Certified correlations of the spin-1 XX sawtooth chain

Each cell n ∈ ℤ has spins aₙ and bₙ of length 1 (ħ = 1), and

H = Σₙ [aˣₙbˣₙ + aʸₙbʸₙ + bˣₙaˣₙ₊₁ + bʸₙaʸₙ₊₁ + 0.5 (aˣₙaˣₙ₊₁ + aʸₙaʸₙ₊₁)].

Bound the mean of O = (bᶻₙ)², averaged over n, in every ground state, and then other correlations.

Bounds, including those on probabilities, are rounded outwards (lower ones down, upper ones up). Widths and probabilities come from the printed bounds.

The spectrum of O runs from 0 to 1. A matrix-product state of bond dimension χ = 48 has energy at most U = −1.8127 per cell. A ground state of H is a trial state for H + tΣₙO, so if that operator's energy is at least L(t), then t⟨O⟩ ≥ L(t) − U.

For t = 1, that operator is the sum of the translates of

K = 0.9 (aˣ₁bˣ₁ + aʸ₁bʸ₁) + 0.1 (aˣ₂bˣ₂ + aʸ₂bʸ₂) + bˣ₁aˣ₂ + bʸ₁aʸ₂ + 0.5 (aˣ₁aˣ₂ + aʸ₁aʸ₂) + (bᶻ₁)².

The lowest sectors of K begin at −1.4134 for total Sᶻ = 0, −1.385 for ±1 and −1.260 for ±2. So ⟨O⟩ ≥ (−1.414 + 1.8127)/1 ≥ 0.398.

For t = −1, take

K = aˣ₁bˣ₁ + aʸ₁bʸ₁ + bˣ₁aˣ₂ + bʸ₁aʸ₂ + 0.5 (aˣ₁aˣ₂ + aʸ₁aʸ₂) − (bᶻ₁)².

The sectors of K begin at −2.447 for total Sᶻ = 0, −2.412 for ±1, −1.686 for ±2 and −1 for ±3. The lowest is a root of 4λ³ + 2λ² − 26λ − 17. So ⟨O⟩ ≤ (−2.447 + 1.8127)/(−1) ≤ 0.635.

Averaged over translations, any state's density matrix on the consecutive sites a₁, b₁, a₂, b₂, a₃, b₃ (written a₁…b₃) has equal marginals on its first and last four spins. Minimizing the energy over all such matrices, at round values of t picked with hindsight from the optimization below, gives:

t | L(t) | ⟨O⟩
−1 | −2.409 | ≤ 0.597
−0.5 | −2.103 | ≤ 0.581
−0.2 | −1.9348 | ≤ 0.611
0.2 | −1.7297 | ≥ 0.415
0.5 | −1.590 | ≥ 0.445
1 | −1.384 | ≥ 0.428

With t optimized for each side, and shown rounded, the interval closes as follows. Each row rests on separate certificates, which are not printed. Widths are fractions of the operator's spectral range.

best cluster tried of each length, by L(0) | L(0) | best t (lower, upper) | ⟨O⟩ | width | time
a₁b₁a₂ | −1.890 | 1.14, −1.23 | 0.370 to 0.632 | 26% | 0.1 s
a₁…b₂ | −1.857 | 0.84, −0.85 | 0.405 to 0.612 | 21% | 0.2 s
b₁…b₃ | −1.836 | 0.592, −0.579 | 0.432 to 0.586 | 15% | 0.6 s
a₁…b₃ | −1.830 | 0.50, −0.5029 | 0.445 to 0.580 | 14% | 3 s

Without any U, a₁…b₃ allows 0 to 1; with U = −1.49999 (χ = 1), 0.215 to 0.802; with U = −1.783 (χ = 2), 0.401 to 0.625; with U = −1.806 (χ = 4), 0.433 to 0.593.

The same method bounds other means. The last two columns, from the density matrix that gives L(0) and from the trial state, are uncertified.

operator | spectral range | proved on a₁…b₃ | width | at L(0) | trial state
aˣₙbˣₙ + aʸₙbʸₙ | 2.828 | −1.210 to −0.978 | 8.2% | −1.110 | −1.077
aˣₙaˣₙ₊₁ + aʸₙaʸₙ₊₁ | 2.828 | 0.589 to 0.925 | 12% | 0.779 | 0.681
(aᶻₙ)² | 1 | 0.379 to 0.539 | 16% | 0.458 | 0.479
(bᶻₙ)² | 1 | 0.445 to 0.580 | 14% | 0.513 | 0.522
aᶻₙbᶻₙ | 2 | −0.332 to −0.167 | 8.3% | −0.249 | −0.250
aᶻₙaᶻₙ₊₁ | 2 | −0.031 to 0.103 | 6.7% | 0.032 | 0.032
bᶻₙbᶻₙ₊₁ | 2 | −0.060 to 0.079 | 7.0% | 0.004 | 0.003
bˣₙbˣₙ₊₁ + bʸₙbʸₙ₊₁ | 2.828 | 0.667 to 0.960 | 10% | 0.843 | 0.736
aᶻₙbᶻₙ₊₁ | 2 | −0.106 to 0.059 | 8.3% | −0.023 | −0.010

These averages over n have consequences. The term 0.5 (aˣₙaˣₙ₊₁ + aʸₙaʸₙ₊₁) has a positive mean energy, at least 0.294. The spin aₙ has z component 0 with mean probability 46.1 to 62.1%. The spin bₙ has z component 0 with mean probability 42.0 to 55.5%. The signs of ⟨aᶻₙaᶻₙ₊₁⟩, ⟨bᶻₙbᶻₙ₊₁⟩ and ⟨aᶻₙbᶻₙ₊₁⟩ stay open.